Pairing of 27 active electrons in shells of a cubic grain: quasi-spin bounds

Above 13 frozen levels, the model keeps four levels at ε = 0, 2, 3, 6 (in model units), with room for 4, 6, 6, 6 time-reversed pairs. Of the 27 electrons, one in level 1 stays unpaired (seniority 1), and its fixed energy 0 is left out. With p_j pairs in level j, and S₊ = Σ S_j₊ creating a pair in any state,
H = 4 p₂ + 6 p₃ + 12 p₄ − G S₊S₋, G = 0.3.
Bound the lowest energy E in this sector.

Bounds are rounded outwards (lower ones down, upper ones up), and the terms that go into them to the safe side. Gaps come from the printed numbers, unless stated otherwise.

Blocking leaves Ω = 3, 6, 6, 6 places for 13 pairs. The levels are quasi-spins 3/2, 3, 3, 3, with S_j₊S_j₋ = p_j(Ω_j − p_j + 1). The Fermi sea p = (3, 6, 4, 0) gives E ≤ 48 − 0.3·(3·1 + 6·1 + 4·3) = 41.7. The total quasi-spin is ≤ 21/2, so its Casimir gives S₊S₋ ≤ 13·9 = 117 and E ≥ 48 − 0.3·117 = 12.9. The state φ that attains 117 fills each level to 13/21, and has energy (13/21)·132 − 35.1 ≤ 46.62.

Schur complement. The state φ draws 13 of 21 places without replacement, so its energy variance is (13·8/20)·[1176/21 − (132/21)²] ≤ 85.747. Orthogonal to φ the quasi-spin is ≤ 19/2, so S₊S₋ ≤ 12·8 and H ≥ 48 − 0.3·96 = 19.2. With φ's energy rounded down, the lower root of (46.614 − E)(19.2 − E) = 85.747 gives E ≥ 16.36.

Pair vibrations (RPA). Close the lowest three levels, with 15 pairs and energy 60. Let b = S_j₋/√Ω_j above and S_j₊/√Ω_j below. Then b†b is at most the number of excitations and [b, b†] ≤ 1, so Bogoliubov's sum of squares for true bosons, if stable, still bounds H from below. Give the bosons the coupling 0.17, and bound the other 0.13 of G by the Casimir. The modes solve
3/z + 6/(z − 4) + 6/(z − 6) + 6/(12 − z) = 1/0.17.
At z = 8.406 the left side is at most 0.3569 + 1.3618 + 2.4938 + 1.6695 < 1/0.17, so this chemical potential is stable, and the roots below that are ≤ 0.372, 4.672 and 8.406. Their shifts from the closed levels give the zero-point energy, and the two missing pairs count at the chemical potential, so E ≥ 60 − 2·8.406 − (0.372 − 0) − (4.672 − 4) − (8.406 − 6) − 0.13·117 ≥ 24.52.

Barta. No off-diagonal element of H is positive, so E is at least the least local energy Hψ/ψ of any ψ > 0. With the amplitude Π x_j^p_j on each placement of the 13 pairs, Hψ/ψ = Σ 2ε_j p_j − G[13 + (Σ p_j/x_j)(Σ (Ω_j − p_j) x_j)]. For x = 1, 0.72, 0.58, 0.22, the five lowest of the 118 fillings p and the highest are
(3, 6, 4, 0): 48 − 0.3·(13 + 18.23·2.48) ≥ 30.53
(0, 1, 6, 6): 112 − 0.3·(13 + 39.007·6.6) ≥ 30.86
(1, 0, 6, 6): 108 − 0.3·(13 + 38.618·6.32) ≥ 30.88
(3, 0, 4, 6): 96 − 0.3·(13 + 37.17·5.48) ≥ 30.99
(2, 0, 5, 6): 102 − 0.3·(13 + 37.894·5.9) ≥ 31.02
(0, 5, 6, 2): 80 − 0.3·(13 + 26.381·4.6) ≥ 39.69
So E ≥ 30.53.

Two-level pieces. Write H as a sum of three pieces, each with one step of the spectrum and a share of G, so that E is at least the sum of their minima. With q pairs above level k, a piece is tridiagonal in q, for two quasi-spins that Perron–Frobenius makes maximal.
k | piece | quasi-spins | q | lowest ≥
1 | 4 q − 0.003 S₊S₋ | 3/2, 9 | 10 to 13 | 39.720
2 | 2 q − 0.069 S₊S₋ | 9/2, 6 | 4 to 12 | 3.692
3 | 6 q − 0.228 S₊S₋ | 15/2, 3 | 0 to 6 | −12.838
Piece 1 has diagonal (39.721, 43.724, 47.739, 51.766) and off-diagonal −0.003·(√264, √336, √234). Shifted by −39.720, its pivots are 0.00100, 1.63, 8.02, 12 > 0.
Piece 3 has diagonal (−8.892, −6.312, −2.82, 1.584, 6.9, 13.128, 20.268) and off-diagonal −0.228·(√234, √480, √660, √720, √630, √384). Shifted by 12.838, its pivots are 3.95, 3.44, 2.77, 2.04, 1.41, 2.75, 26 > 0.
Summing all three, E ≥ 30.57.

The projected BCS state (S₁₊ + 0.61 S₂₊ + 0.44 S₃₊ + 0.14 S₄₊)¹³|blocked⟩/13! has a squared norm of about 0.000573, the t¹³ coefficient of (1 + t)³ (1 + 0.3721 t)⁶ (1 + 0.1936 t)⁶ (1 + 0.0196 t)⁶. It has ⟨p⟩ ≈ 2.79, 4.96, 4.23, 1.02 and, from unrounded values, Σ 2ε_j⟨p_j⟩ ≤ 57.4647 and ⟨S₊S₋⟩ ≥ 79.1743, so E ≤ 57.4647 − 0.3·79.1743 ≤ 33.713. Barta's least and greatest local energies Hψ/ψ for a converged ψ > 0 (118 components, 20 ms) give 33.671 ≤ E ≤ 33.672, with ⟨p⟩ ≈ 2.79, 4.97, 4.20, 1.04. That upper bound is a gain of 8.028 on the sea, of which this projected state misses 0.51%.

The column G = 0.3 gives the gap from each lower bound above to 33.672, as a share of that gain. The other two use their own gains, and retuned, unrounded bounds.
method | G = 0.075 | G = 0.3 | G = 1.2 | time
Casimir | 1872% | 259% | 36% | <1 ms
Schur | 2119% | 216% | 13% | <1 ms
bosons | 147% | 114% | 22% | 80 ms
Barta | 206% | 39% | 1.6% | 30 ms
two-level pieces | 343% | 39% | 2.1% | 40 ms